Diffusion coefficient of a generalized exclusion process with up to 3 particles a site

Each site of an infinite chain holds 0 to 3 particles. Strings of adjacent sites change at these rates:
10 ⇌ 01: 3 both ways
11 ⇌ 02: 3/2 forward, 3 back
12 ⇌ 03: 4 forward, 1 back
20 ⇌ 11: 3 forward, 3/2 back
21 ⇌ 12: 1 both ways
22 ⇌ 13: 24 forward, 3 back
30 ⇌ 21: 1 forward, 4 back
31 ⇌ 22: 3 forward, 24 back
32 ⇌ 23: 2 both ways
In equilibrium the sites are independent, and 0, 1, 2, 3 have probabilities 2/9, 2/9, 1/9, 4/9. Particles are conserved, so there is no gap: if nothing else is conserved, hydrodynamics predicts that a wave of small wave number k relaxes at the rate Dk². Bound the Green–Kubo coefficient D.

Bounds are rounded outwards (lower ones down, upper ones up). Percentages come from the printed bounds, and the one after “at least” is rounded down.

The density is 16/9, and the particle number's variance per site is χ = 122/81. By the Varadhan–Spohn formula, Dχ is the infimum of ΣPc(d + δG)². The sum is over the forward moves, of probability P, rate c and particle displacement d, and δG is the change in any weighted count G of local patterns. G = 0 gives Dχ ≤ (4/81)(3) + (4/81)(3/2) + (2/81)(4) + (2/81)(3) + (2/81) + (1/81)(24) + (8/81) + (8/81)(3) + (4/81)(2) = 98/81, so D ≤ 49/61.

Upper bounds. Let N count a pattern, with * for any site. Scaling one count optimally removes b²/A, where b = ΣPc·d·δG and A = ΣPc·δG². For G = N(13) − N(31), the flux Pc splits by (d, δG) as (1, −2): 64/6561, (1, −1): 1088/6561, (1, 0): 3746/6561, (1, 1): 2848/6561, (1, 2): 64/2187. The distinct gains from a pattern of up to 2 sites that contains no 0, alone or less its mirror image:
G | b | A | D ≤
N(12) | −44/729 | 2440/6561 | 0.7968
N(13) | 112/729 | 5008/6561 | 0.7828
N(12) − N(21) | −88/729 | 3824/6561 | 0.7867
N(13) − N(31) | 224/729 | 4960/6561 | 0.7204
Together, N(13) − N(31) and N(23) − N(32) have A = [[4960,−2768], [−2768,4160]]/6561 and b = (224/729, 0). The weights −A⁻¹b = (−0.647, −0.430) remove b·A⁻¹b, and give D ≤ 0.6714.

Lower bounds. Take other reversible rates a, of either sign, on the same moves, such that forward minus backward rates in a window equal h(window less its last site) − h(window less its first). Then ΣPa·δG = 0 for every G, and Cauchy–Schwarz gives Dχ ≥ (ΣPad)²/Σ(Pa²/c).
With each rule padded to 2 sites, take a = −2 for 10→01, −1 for 11→02, 8 for 12→03, −2 for 20→11, 8 for 21→12, 32 for 22→13, 2 for 30→21, 4 for 31→22, 4 for 32→23. Then h = −2[1] − 2[2] + 2[3], where brackets test a pattern. So Dχ ≥ (112/81)²/(320/81), and D ≥ 98/305.

Optimizing over all patterns, or all such rates, within a window:
sites | independent choices of a | D ≥ | D ≤ | seconds
2 | 3 | 0.32134 | 0.6697 | <0.01
3 | 3 | 0.32134 | 0.6438 | 0.08
4 | 24 | 0.5623 | 0.6380 | 1
5 | 78 | 0.5739 | – | 2

So 0.5739 ≤ D ≤ 0.6380, a width of 10% of the upper bound. The uncorrelated estimate G = 0 is too high by at least 25%. With the same rates at other densities (a on 4 sites, G on 3):
density | bound from G = 0 | D ≥ | D ≤
192/1633 | 2.330 | 2.303 | 2.310
36/79 | 1.233 | 1.055 | 1.109
348/125 | 1.145 | 1.082 | 1.094
8928/3017 | 1.601 | 1.588 | 1.590